Using the spin of an open shell in a 2-RDM bound: 5 electrons in 6 orbitals of TiH(OH)⁺ with its Ti–O bond stretched to 2.00 Å

TiH(OH)⁺, bent to 120°, with its Ti–O bond stretched from 1.78 to 2.00 Å. Bond lengths in Å: Ti–H2 1.73. We keep 5 electrons in 6 localized ROHF/def2-SVP orbitals of the doublet, and freeze the other 26. Filled in the mean field: 1 = σ(Ti–O), 2 = σ(Ti–H2). Half filled: 3 = d(Ti). Empty: 4 = d′(Ti), 5 = σ*(Ti–O), 6 = σ*(Ti–H2).

H = Σ h_pq E_pq + ½ Σ (pq|rs)(E_pq E_rs − δ_qr E_ps), where E_pq = a_p†a_q + b_p†b_q, and a and b annihilate up and down electrons. Our bounds are for this finite model, defined by these rounded integrals, with h_pq = h_qp, (pq|rs) = (qp|rs) = (rs|pq) and all others zero. Repulsion integrals under 8 were replaced by their mean field. All energies are in millihartree.
h11 = −2433, h22 = −1998, h33 = −2165, h44 = −2147, h55 = −1970, h66 = −1780, h12 = −11, h13 = 9, h15 = −33, h16 = 38, h23 = 47, h25 = 100, h26 = −111, h34 = −1, h35 = 21, h36 = −3, h45 = 9, h46 = 4, h56 = 159
(11|11) = 759, (11|22) = 220, (11|33) = 327, (11|44) = 323, (11|55) = 392, (11|66) = 297, (22|22) = 524, (22|33) = 363, (22|44) = 373, (22|55) = 332, (22|66) = 405, (33|33) = 705, (33|44) = 623, (33|55) = 530, (33|66) = 456, (44|44) = 633, (44|55) = 505, (44|66) = 451, (55|55) = 498, (55|66) = 402, (66|66) = 425
(15|15) = 81, (23|23) = 8, (24|24) = 12, (25|25) = 13, (26|26) = 110, (34|34) = 22, (35|35) = 21, (36|36) = 15, (45|45) = 18, (46|46) = 14, (56|56) = 20
(11|13) = 12, (11|15) = −133, (11|16) = −27, (11|23) = −8, (11|25) = −19, (11|26) = 47, (11|35) = −16, (11|36) = 8, (22|15) = 41, (22|25) = −14, (22|26) = −85, (22|36) = −13, (22|56) = −26, (33|12) = −9, (33|13) = −21, (33|15) = 83, (33|16) = −11, (33|23) = −31, (33|25) = −48, (33|26) = 107, (33|35) = −11, (33|36) = −9, (33|56) = −67, (44|13) = −16, (44|15) = 75, (44|23) = −29, (44|25) = −43, (44|26) = 98, (44|36) = −16, (44|56) = −59, (55|13) = −11, (55|15) = 40, (55|16) = −15, (55|23) = −16, (55|25) = −35, (55|26) = 82, (55|35) = −12, (55|56) = −51, (66|13) = −9, (66|15) = 44, (66|23) = −12, (66|25) = −30, (66|26) = 9, (66|36) = −11, (66|56) = −41
(13|15) = −11, (15|16) = 8, (15|25) = −8, (15|26) = 16, (15|56) = −19, (23|26) = −14, (23|36) = 8, (24|46) = 8, (25|26) = −14, (25|56) = 13, (26|56) = −18

How cheaply can we narrow the window on the energy E of the lowest doublet, and how much comes from its spin alone? The variational 2-RDM (two-electron reduced density matrix) lower bound, or bootstrap, is a semidefinite program. Its unknowns are the one- and two-body moments (expectation values), and it minimizes ⟨H⟩ under conditions that the true state meets. The moments that it finds, the minimizer, need not be those of any state. They can be taken real, and averaged over spin rotations. For an open shell, averaging over rotations makes the program smaller but the bound weaker. We start with the sum rules ⟨N⟩ = 5, ⟨E_pq N⟩ = 5⟨E_pq⟩ and ⟨S²⟩ = ¾, and with ⟨O†O⟩ ≥ 0 for every O that removes two electrons (the P condition), adds two (Q) or moves one (G). Our plan from the start is to take the state with Sz = S in place of the average over rotations. In the first step we compare that with some cheap conditions, and then we set a target for the gap. At each later step we try further conditions, going on to larger ones, up to a limit, if none gains much. We shortlist them by their results, and from that list keep the cheapest that meets the target, or else the cheapest that gains at least nine tenths as much as the best.

For orbital 1, say, α1 = a1†a1, β1 = b1†b1, α1′ = 1 − α1, n1 = E11, m1 = 2 − n1, q1 = n1 − 1, S1 is its spin, and z1 and s1 project on zero and single occupation. A configuration lists the number of electrons in each orbital. The upper bound comes from a trial state, here the lowest doublet eigenvector, at −7515.837. Its main configurations, with their weights rounded down, are 221000 96.1%, 201002 1.9%, 211001 0.43%, 021020 0.33%, 211010 0.31%, 220100 0.24%. Numbers are computed in floating point unless they are called proved. Proved bounds are rounded outwards. Unproved energies and gains can be off by 1 in their last digit, as we round them so that they add up. Working uses the printed numbers, an expectation value given without working uses the unrounded moments, and a 0 may be a small number rounded.

Step 1. P, Q and G give −7518.255, which leaves a gap of 2.418. We show a few of the moments, rounded, in units of 10⁻⁴. We mostly pick ones that differ a lot from the trial state's, or that a test below depends on.
moment | meaning | trial state | minimizer
n4 | electrons in d′(Ti) | 30 | 172
q3 | excess electrons in d(Ti) | −22 | −177
z2 | σ(Ti–H2) empty | 229 | 260
S2·S3 | spin correlation of σ(Ti–H2) and d(Ti) | −40 | −73
S2·S4 | spin correlation of σ(Ti–H2) and d′(Ti) | 0 | 16
S3·S6 | spin correlation of d(Ti) and σ*(Ti–H2) | 5 | 39
E51² | a pair from σ(Ti–O) to σ*(Ti–O) | −1161 | −1322
Against the trial state, the minimizer changes the terms of H that move no electrons by +4.49. Among the others, it saves most on moving a pair from σ(Ti–O) to σ*(Ti–O) (−1.30), then a pair from σ(Ti–H2) to σ*(Ti–H2) (−1.11), then an electron from σ(Ti–H2) to σ*(Ti–H2) (−1.08).

In this step we search separately for inequalities that involve the total spin, and reserve up to two numbered tests for them, even if other kinds of test promise more. To find the other numbered tests, we scan thousands of simple inequalities and equations at the minimizer, and pick a few that it breaks, favouring short ones with a large estimated gain.

(1) Let T = S1 + S2, the spin of σ(Ti–O) and σ(Ti–H2), and R = S − T. They must couple to spin ½, so T·S = ½(S² + T² − R²) is 0 if T² = 0, and otherwise has these ranges: T² = ¾, −¼ to ¾; T² = 2, −½ to 1. So T² + 3 T·S ≥ 0.
⟨T²⟩ = ⟨¾ s1 + ¾ s2 + 2 S1·S2⟩ = ¾(25) + ¾(83) + 2(−3) = 75
⟨T·R⟩ = ⟨S1·S3 + S1·S4 + S1·S5 + S1·S6 + S2·S3 + S2·S4 + S2·S5 + S2·S6⟩ = −31 + (−3) + (−16) + (−2) + (−73) + 16 + (−21) + (−18) = −148
With T·S = T² + T·R, ⟨T² + 3 T·S⟩ = ⟨4 T² + 3 T·R⟩ = 4(75) + 3(−148) = −144, which is impossible. The trial state gives 35. Mixing in 144/179 ≈ 80% of the trial state would repair it, so alone it can close at most that much of the gap.

(2) While d′(Ti) holds one electron, the other orbitals have spin 0 or 1, to make ½ in all. Then S4·S = ½(S² + S4² − (S − S4)²) is ¾ or −¼. So S4·S ≤ ¾ s4.
⟨S4·S⟩ = ⟨¾ s4 + S1·S4 + S2·S4 + S3·S4 + S4·S5 + S4·S6⟩ = ¾(149) + (−3) + 16 + 0 + 7 + 7 ≈ 139
⟨¾ s4 − S4·S⟩ = ¾(149) − 139 = −27.25, which is impossible. The trial state gives 0.1.

(3) The spin of d(Ti) can couple to σ*(Ti–H2) only while that holds one electron, and S3·S6 is −¾ in a singlet and ¼ in a triplet. So S3·S6 ≤ ¼ s6.
⟨¼ s6 − S3·S6⟩ = ¼(67) − 39 = −22.25, which is impossible. The trial state gives 15.3.

Erdahl's T2 condition is ⟨O†O + OO†⟩ ≥ 0 for any sum O of products of a creator followed by two annihilators. The three-body terms cancel. Braces limit O to some orbitals. Three sets in braces give the orbitals for each of O's three factors. Doublet or quartet limits O to that spin. We can ask that a few orbitals have a positive reduced density matrix, with only the electron numbers and spins that the other orbitals can complete. Its higher moments are new unknowns, shared with any other condition on those orbitals.
A condition's cost is its number of Lagrange multipliers: one for an equation or inequality, and r(r + 1)/2 for each spin block with r rows, which makes 2034 for P, Q and G. Its least eigenvalue is that of its matrix at the current minimizer, in the moments' units, with a row for each distinct product of operators. Its gain is the rise in the bound when we add it and solve again. A density matrix has a row for each allowed state. Higher moments are chosen to make the least eigenvalue as large as possible, even where kept conditions share them.
Instead of averaging over rotations, we can take the member |ψ⟩ of the multiplet with Sz = S. Its up and down moments are then separate unknowns, the sum rules say that N↑ − 3, N↓ − 2 and S₊ = Σ a_p†b_p annihilate it, and each block has one change in Sz instead of one spin.
To search for good orbitals for a type of condition, we estimate the gains of many choices, solve with up to three of the most promising, and list the best. Other candidates may just take the orbitals of a numbered test. In all we solve with 14 conditions, and list 11.
condition | cost | least eigenvalue | gain
(1) alone | 1 | – | 0.054
(2) alone | 1 | – | 0.023
(2) for every choice of orbitals | 6 | – | 0.025
density matrix of {3,6} | 15 | −15 | 0.040
(1) for every choice of orbitals | 15 | – | 0.054
(3) for every choice of orbitals | 30 | – | 0.036
T2 on {2,3,6}†{2,6}{2,3,6} | 345 | −69 | 0.357
density matrix of {2,3,5,6} | 846 | −2.4 | 1.316
doublet T2 on {1,2,3,5}†{2,6}{2,3,5,6} | 1176 | −66 | 0.880
quartet T2 on {1,2,3,5,6} | 1275 | −35 | 1.088
P, Q and G for Sz = S | 5772 | – | 1.529
Taking Sz = S gains most in this table, but we put a low cap on the others' cost. Adding all of T1 instead, as defined below, would gain 1.866 at a cost of 2695. As planned, we take Sz = S from now on, and the gap falls to 0.889. We set a target of 0.1.

Step 2. The unit is now 10⁻⁵.
moment | meaning | trial state | minimizer
q3 | excess electrons in d(Ti) | −224 | −1563
q3n4 | excess electrons in d(Ti) times electrons in d′(Ti) | −261 | −1594
α3 − β3 | spin density of d(Ti) | 99286 | 97863
α4 − β4 | spin density of d′(Ti) | 258 | 1574
E51² | a pair from σ(Ti–O) to σ*(Ti–O) | −11611 | −12626

T1 is like T2, but for products of three annihilators. The negative eigenvalues of the whole T1 matrix, over spin orbitals, add up to −5811 in those units, with most weight on products of the orbitals 125 (10%), 126 (8%), 224 (8%) and 366 (8%). Those of T2 add up to −28368, led by 2†36 (7%), 6†24 (5%), 6†26 (4%) and 2†16 (4%).

(4) In a doublet, the spins of σ(Ti–H2) and σ*(Ti–H2) are correlated equally along every axis, since 3 S2z S6z − S2·S6 has spin 2, which can't couple ½ to ½.
⟨3 S2z S6z − S2·S6⟩ = ⟨−½ α2′α6 + ½ β2′α6 + ½ α2′β6 + a2†b6†b2a6 − ½ β2′β6⟩ = −½(2499) + ½(2315) + ½(2161) + 102 − ½(2218) = −18.5, which is impossible.

(5) X = α3 + β3 + α4 + α5 − 1 takes integer values, so X(X − 1) ≥ 0.
⟨½X(X − 1)⟩ = ⟨1 − α3 − β3 − α4 − α5 + α3β3 + α3α4 + β3α4 + α3α5 + β3α5 + α4α5⟩ = 100000 − 98150 − 287 − 1632 − 994 + 74 + 19 + 61 + 550 + 38 + 251 = −70, which is impossible. The trial state gives 23.4. So alone it can close at most 70/93.4 ≈ 75% of the gap.

T2′ extends T2 by letting each of its two squares add its own single annihilators, on any of the same orbitals, to O. Spin-resolved P, Q and G count only the part of O|ψ⟩ whose spin equals its Sz = M ≥ 0. With O′ = [S₊, O] and O″ = [S₊, O′], its squared norm is ⟨O†O⟩ − ⟨O′†O′⟩/(2M + 2) + ⟨O″†O″⟩/(2(2M + 2)(2M + 3)). The quadrupole sum rules say that all two-body operators of spin 2 have zero expectation in a doublet.
We solve with 14 conditions, and list 11.
condition | cost | least eigenvalue | gain
(5) alone | 1 | – | 0.014
T1 on {1,2,6} | 92 | −105 | 0.020
quadrupole sum rules | 120 | – | 0.069
density matrix of {3,4,5} | 218 | – | 0.015
T2′ on {5}†{2,6}{5,6} | 284 | −77 | 0.031
spin-resolved Q | 786 | −75 | 0.011
spin-resolved P | 786 | −11 | 0.007
density matrices of {1,2,6}, {1,5,6}, {2,3,6} and {2,5,6} | 872 | – | 0.403
T2 on {5,6}†{5,6}{1,2,5,6} | 1300 | −116 | 0.129
T1 on {1,5}{2,5,6}{1,2,3,5} | 1422 | −262 | 0.440
spin-resolved G | 3294 | −95 | 0.105
We keep the density matrices of {1,2,6}, {1,5,6}, {2,3,6} and {2,5,6}, and the gap falls to 0.486.

Step 3.
moment | meaning | trial state | minimizer
n4 | electrons in d′(Ti) | 299 | 1088
q3 | excess electrons in d(Ti) | −224 | −990
α3 − β3 | spin density of d(Ti) | 99286 | 98467
α4 − β4 | spin density of d′(Ti) | 258 | 974
E51² | a pair from σ(Ti–O) to σ*(Ti–O) | −11611 | −11994

The negative eigenvalues of T1 add up to −3239, led by 135 (10%), 246 (8%), 356 (7%) and 124 (6%). Those of T2 add up to −15804, led by 5†14 (4%), 2†35 (3%), 5†15 (3%) and 1†35 (3%).

(6) In a doublet, the spins of σ(Ti–H2) and d(Ti) are correlated equally along every axis, since S2·S3 − 3 S2z S3z has spin 2, which can't couple ½ to ½.
⟨S2·S3 − 3 S2z S3z⟩ = ⟨½ α2′α3 − ½ β2′α3 − ½ α2′β3 − a2†b3†b2a3 + ½ β2′β3⟩ = ½(2597) − ½(2310) − ½(58) − 267 + ½(262) = −21.5, which is impossible.

The Brillouin conditions are ⟨[H, E_pq]⟩ = 0, which holds in any eigenstate.
We solve with 14 conditions, and list 10.
condition | cost | least eigenvalue | gain
Brillouin conditions | 15 | – | 0.003
T1 on {1,2,5} | 92 | −9.8 | 0.002
quadrupole sum rules | 120 | – | 0.034
T2′ on {3,6}†{1}{5,6} | 440 | −37 | 0.004
spin-resolved Q | 786 | −55 | 0.004
spin-resolved P | 786 | −6.3 | 0.005
density matrices of {1,3,5}, {1,4,5}, {2,3,4} and {3,4,6} | 872 | – | 0.079
T2 on {3,5}†{1,6}{1,2,5,6} | 1300 | −131 | 0.034
T1 on {1,2}{1,5,6}{1,2,3,6} | 1422 | −112 | 0.161
spin-resolved G | 3294 | −52 | 0.032
We keep T1 on {1,2}{1,5,6}{1,2,3,6}, and the gap falls to 0.325.

Step 4. The unit is now 10⁻⁴.
moment | meaning | trial state | minimizer
n4 | electrons in d′(Ti) | 30 | 88
q3n5 | excess electrons in d(Ti) times electrons in σ*(Ti–O) | −2 | −68
α3 − β3 | spin density of d(Ti) | 9929 | 9870
α4 − β4 | spin density of d′(Ti) | 26 | 77
E51² | a pair from σ(Ti–O) to σ*(Ti–O) | −1161 | −1184
Against the trial state, the minimizer changes the terms of H that move no electrons by +0.86. Among the others, it saves most on moving a pair from σ(Ti–O) to σ*(Ti–O) (−0.18), then two electrons from σ(Ti–O) and σ(Ti–H2) to σ*(Ti–O) and σ*(Ti–H2) (−0.16), then an electron from σ(Ti–H2) to σ*(Ti–H2) (−0.12).

The negative eigenvalues of T1 add up to −239, led by 124 (16%), 356 (14%), 114 (9%) and 355 (8%). Those of T2 add up to −1243, led by 5†14 (8%), 1†35 (5%), 2†35 (4%) and 5†24 (4%).

(7) This tests the amplitude for moving an electron from d(Ti) to d′(Ti) with the T1 operators u = a3a5a6, v = a2a5a6, w = a1a2a4 and x = a4a5a6, writing (u,v) for ⟨u†v + vu†⟩.
(u,u) = ⟨α3α5α6 + α3′α5′α6′⟩ = ⟨1 − α3 − α5 − α6 + α3α5 + α3α6 + α5α6⟩ = 10000 − 9897 − 91 − 263 + 51 + 231 + 6 = 37
(v,v) = ⟨α2α5α6 + α2′α5′α6′⟩ = ⟨α2′ − α2′α5 − α2′α6 + α5α6⟩ = 286 − 43 − 246 + 6 = 3
(w,w) = ⟨α1α2α4 + α1′α2′α4′⟩ = ⟨α4 + α1′α2′ − α1′α4 − α2′α4⟩ = 83 + 5 − 29 − 23 = 36
(x,x) = ⟨α4α5α6 + α4′α5′α6′⟩ = ⟨1 − α4 − α5 − α6 + α4α5 + α4α6 + α5α6⟩ = 10000 − 83 − 91 − 263 + 34 + 16 + 6 = 9619
(u,v) = ⟨−a3†a2 + a3†a2α5 + a3†a2α6⟩ = −(−9) + (−1) + (−2) = 6
(u,w) = 0
(u,x) = ⟨−a4†a3 + a4†a3α5 + a4†a3α6⟩ = −670 + 14 + 14 = −642
(v,w) = ⟨−a5†a6†a4a1⟩ = 0
(v,x) = ⟨−a4†a2 + a4†a2α5 + a4†a2α6⟩ = −28 + (−1) + 1 = −28
(w,x) = ⟨a5†a6†a2a1⟩ = −127
For O = 15u − 6v + 3w + x, (O,O) = 225(37) + 36(3) + 9(36) + 9619 − 180(6) + 90(0) + 30(−642) − 36(0) − 12(−28) + 6(−127) = −2390, which is impossible. The trial state gives 863.

We solve with 21 conditions, and list 12. From a long list like this one we also drop some at random, but never the best of all.
condition | cost | least eigenvalue | gain
quadrupole sum rules | 120 | – | 0.026
T2 on {3,4}†{1,5,6}{1,5,6} | 642 | −25 | 0.017
spin-resolved P | 786 | −0.77 | 0.004
spin-resolved Q | 786 | −0.81 | 0.002
density matrices of {1,3,5}, {1,4,5}, {2,3,4} and {3,4,6} | 872 | – | 0.041
T1 on {1,5}{4,6}{2,3,4} | 1166 | −10 | 0.007
T1 on {1,4}{1,2,5}{1,3,5} | 1212 | −25 | 0.016
T2′ on {1,2,3,4}†{1}{2,6} | 1262 | −8.5 | 0.006
T1 on {1,2,3,5,6} | 2660 | −7.0 | 0.090
spin-resolved G | 3294 | −4.2 | 0.018
T2′ on {1,2,5,6}†{3,5}{3,4,5} | 3348 | −7.3 | 0.007
T1 on {1,3}{1,2,3,5}{2,3,4,5,6} | 3402 | −25 | 0.070
We keep T1 on {1,2,3,5,6}, and the gap falls to 0.235.

Step 5. The unit is now 10⁻⁵.
moment | meaning | trial state | minimizer
n4 | electrons in d′(Ti) | 299 | 852
m1n4 | holes in σ(Ti–O) times electrons in d′(Ti) | 4 | 609
α3 − β3 | spin density of d(Ti) | 99286 | 98751
α4 − β4 | spin density of d′(Ti) | 258 | 734
E51² | a pair from σ(Ti–O) to σ*(Ti–O) | −11611 | −11776

The negative eigenvalues of T1 add up to −2003, led by 124 (20%), 356 (16%), 114 (11%) and 355 (8%). Those of T2 add up to −10562, led by 5†14 (10%), 1†35 (5%), 5†24 (4%) and 4†56 (4%).

(8) This tests the amplitude for moving an electron from d(Ti) to d′(Ti) with the T1 operators u = b1b2a4 and v = b1b2a3.
(u,u) = ⟨β1β2α4 + β1′β2′α4′⟩ = ⟨α4 + β1′β2′ − β1′α4 − β2′α4⟩ = 793 + 60 − 295 − 189 = 369
(v,v) = ⟨β1β2α3 + β1′β2′α3′⟩ = ⟨α3 + β1′β2′ − β1′α3 − β2′α3⟩ = 99008 + 60 − 178 − 2374 = 96516
(u,v) = ⟨a4†a3 − a4†a3β1′ − a4†a3β2′⟩ = 6826 − 82 − 245 = 6499
For O = 15u − v, (O,O) = 225(369) + 96516 − 30(6499) = −15429, which is impossible. The trial state gives 11588.

(9) In a doublet, the spins of d(Ti) and d′(Ti) are correlated equally along every axis, since 3 S3z S4z − S3·S4 has spin 2, which can't couple ½ to ½.
⟨3 S3z S4z − S3·S4⟩ = ⟨½ α3α4 − ½ β3α4 − ½ α3β4 + a3†b4†b3a4 + ½ β3β4⟩ = ½(18) − ½(18) − ½(22) + 3 + ½(0) = −8, which is impossible.

We solve with 14 conditions, and list 11.
condition | cost | least eigenvalue | gain
T1 on {1}{2}{3,4} | 48 | −80 | 0.004
quadrupole sum rules | 120 | – | 0.021
spin-resolved Q | 786 | −11 | 0.001
spin-resolved P | 786 | −5.3 | 0.004
T2′ on {1,3,5} | 1896 | −122 | 0.007
T2 on {3,4}†{1,2,5}{1,2,5,6} | 1962 | −266 | 0.019
T1 on {1,3,4,5,6} | 2660 | −230 | 0.021
T1 on {1,3}{1,2,5}{2,3,4,5,6} | 3180 | −228 | 0.027
spin-resolved G | 3294 | −26 | 0.010
T2 on {1,3,4,5}†{1,3,5}{1,4,5} | 7080 | −245 | 0.016
all of T1 | 8610 | −264 | 0.118
We keep all of T1, and the gap falls to 0.117.

Step 6.
moment | meaning | trial state | minimizer
n4 | electrons in d′(Ti) | 299 | 664
q3 | excess electrons in d(Ti) | −224 | −580
α3 − β3 | spin density of d(Ti) | 99286 | 98913
α4 − β4 | spin density of d′(Ti) | 258 | 604
E51² | a pair from σ(Ti–O) to σ*(Ti–O) | −11611 | −11718

The negative eigenvalues of T2 add up to −1193, led by 5†15 (12%), 6†26 (7%), 5†55 (7%) and 1†15 (4%).

We solve with 11 conditions, and list 10.
condition | cost | least eigenvalue | gain
quadrupole sum rules | 120 | – | 0.008
density matrix of {1,2,4} | 218 | – | 0.001
spin-resolved Q | 786 | −0.08 | 0.001
spin-resolved P | 786 | −1.9 | 0.002
density matrices of {1,2,3}, {1,2,4}, {1,2,5} and {1,3,4} | 872 | – | 0.003
spin-resolved G | 3294 | −4.6 | 0.004
T2 on {1,2,5,6} | 8432 | −4.0 | 0.003
T2 on {1,2,3,5,6}†{1,2,6}{3,5,6} | 17390 | −11 | 0.014
T2 on {1,2,3,4,5,6}†{1,2,5,6}{1,3,5,6} | 43062 | −113 | 0.079
T2′ on {1,2,3,4,5,6}†{1,2,3,6}{1,2,3,5,6} | 50532 | −87 | 0.101
We keep T2 on {1,2,3,4,5,6}†{1,2,5,6}{1,3,5,6}, and the gap falls to 0.038.

That meets the target. All three spin-resolved conditions and the quadrupole sum rules, in place of our additions, would leave 0.717. Leaving out each addition in turn would lose 0.001, 0.000, 0.000, 0.027 and 0.079. So all of T1, the costliest that the target can spare, could now be dropped, which would save 8610 and leave a gap of 0.065. For comparison, P, Q and G for Sz = S would leave 0.133 with all of T1 at a cost of 8610, or 0.004 with all of T2′ at a cost of 109632.

For the conditions that we kept, the Lagrange multipliers write H as a constant plus terms with nonnegative expectation values (a sum-of-squares certificate, too long to print). Rounding them and the trial state, checking in exact arithmetic and rounding the result outwards proves −7515.876 ≤ E ≤ −7515.836.
Evaluating the certificate in the trial state shows where the remaining gap is, rounded so as to add up: 0.003 in P, 0.002 in Q, 0.011 in G, 0.001 in the density matrices of {1,2,6}, {1,5,6}, {2,3,6} and {2,5,6}, 0.009 in all of T1 and 0.012 in T2 on {1,2,3,4,5,6}†{1,2,5,6}{1,3,5,6}. The other conditions have under 0.001 each.